Freezing one spin at a time: a lower bound for quinoxaline in the Hubbard model

The molecule is C₈H₆N₂, with the SMILES c1ccc2nccnc2c1. Its 10 heavy atoms, numbered in that order, have one π orbital each, and the 11 bonds are 1–2–…–10, 1–10 and 4–9. The Hamiltonian is H = −t Σ hᵢⱼ + Σ εᵢnᵢ + U Σ nᵢ↑nᵢ↓, where hᵢⱼ = Σσ (c†ᵢσ cⱼσ + h.c.) hops along a bond. Here t = 1 and U = 2, so energies are in units of t. The site energy εᵢ is −0.5 on nitrogens 5 and 8, and 0 elsewhere.

We bound E₀, the lowest energy of this finite lattice model with 10 π electrons, from below using only 10×10 matrices.

Bounds are rounded outwards (lower ones down, upper ones up), unless marked “about”. Gaps and percentages come from the printed numbers.

The Hückel levels are −2.414, −1.686, −1.515, −1, −0.764, 0.414, 1, 1.186, 1.550 and 2.229, so 10 free electrons close a shell below a gap of 1.178. Minimizing the one-body part and the interaction separately gives about −14.76. From above, the best determinant found gives −9.735 and a Lanczos vector of spin 0 over 63,504 determinants gives E₀ ≤ −10.392, a correlation energy of 0.657.

Every multiplet has a state with five electrons of each spin. Write H = H↑ + H↓, where H↑ has the up spins' one-body terms and half of the interaction. The down electrons don't move in H↑ (a Falicov–Kimball model), so its minimum is found by freezing them on five atoms, raising those by 1, and filling the lowest five levels. H↓ has the same minimum. There are 252 patterns, in 126 symmetry classes, and all were bounded in interval arithmetic in 0.01 s. These are the lowest eight and the highest two. A bond is cut if just one of its ends holds a frozen electron.

frozen on | equivalent patterns | bonds cut | moving electrons there | energy ≥
{1, 3, 6, 7, 9} | 2 | 9 | 1.58 | −5.4058
{1, 3, 5, 7, 9} | 2 | 11 | 1.54 | −5.3888
{1, 3, 4, 7, 9} | 2 | 8 | 1.68 | −5.3412
{1, 3, 4, 6, 7} | 2 | 7 | 1.73 | −5.3328
{1, 4, 6, 7, 9} | 2 | 8 | 1.73 | −5.3276
{1, 2, 4, 6, 7} | 2 | 7 | 1.75 | −5.3181
{1, 3, 4, 6, 9} | 2 | 8 | 1.72 | −5.3135
{3, 4, 6, 7, 10} | 2 | 7 | 1.76 | −5.3020
{4, 5, 6, 8, 9} | 2 | 4 | 2.20 | −4.9978
{4, 5, 6, 7, 8} | 2 | 3 | 2.28 | −4.9719

With {1, 3, 6, 7, 9} frozen, the filled levels are −2.056, −1.303, −1.215, −0.500 and −0.332, and the next is 0.880. Before rounding, the filled levels add up to the table's first energy, so E₀ ≥ 2×(−5.4058) = −10.8116. That closes 90% of the distance from −14.76 to the upper bound and leaves 64% of the correlation energy.

Nothing yet makes the frozen and the moving electrons share one density, as the two spins do at Sᶻ = 0 in any multiplet. Adding Σ wᵢ(nᵢ↑ − nᵢ↓) to H↑ and subtracting it from H↓ leaves H unchanged, and keeps the halves mirror images. A moving electron now pays wᵢ and a frozen one −wᵢ. The table gives mean densities per spin and atom for the pattern above, each rounded on its own, and tuned values of w, with w₁ = 0.

equivalent atoms | frozen | moving | trial state | w
1, 2 | 1/2 | 0.50 | 0.50 | 0
3, 10 | 1/2 | 0.51 | 0.50 | 0.01
4, 9 | 1/2 | 0.48 | 0.49 | 0.04
5, 8 | 0 | 0.70 | 0.55 | 0.25
6, 7 | 1 | 0.31 | 0.47 | 0.06

lowest patterns now | bonds cut | filled levels' sum ≥ | Σw over the pattern | energy ≥
{1, 3, 5, 7, 9} | 11 | −5.0095 | 0.36 | −5.3695
{1, 3, 5, 7, 8} | 8 | −4.7943 | 0.57 | −5.3643
{1, 3, 5, 8, 9} | 9 | −4.8131 | 0.55 | −5.3631
{3, 5, 7, 8, 9} | 7 | −4.7521 | 0.61 | −5.3621
{1, 3, 5, 6, 8} | 8 | −4.7657 | 0.57 | −5.3357
{2, 4, 5, 6, 8} | 7 | −4.7321 | 0.6 | −5.3321

So E₀ ≥ 2×(−5.3695) = −10.7390, and the gap shrinks by 17%, to 53% of the correlation energy. For other U and electron numbers N the same steps give:

U | N | a lowest pattern at w = 0 | bonds cut | E₀ ≥ | with tuned w | E₀ ≤ (determinant)
−4 | 10 | {1, 3, 5, 7, 9} | 11 | −28.329 | −28.320 | −26.232
0.5 | 10 | {1, 3, 6, 7, 9} | 9 | −13.622 | −13.569 | −13.501
4 | 10 | {1, 3, 5, 7, 9} | 11 | −8.329 | −8.292 | −6.137
8 | 10 | {1, 3, 6, 7, 9} | 9 | −5.878 | −5.689 | −3.700
16 | 10 | {1, 3, 6, 7, 9} | 9 | −4.132 | −3.616 | −2.368
2 | 8 | {1, 3, 6, 10} | 6 | −11.244 | −10.890 | −9.981
2 | 12 | {1, 2, 3, 4, 6, 9} | 6 | −7.958 | −7.385 | −6.571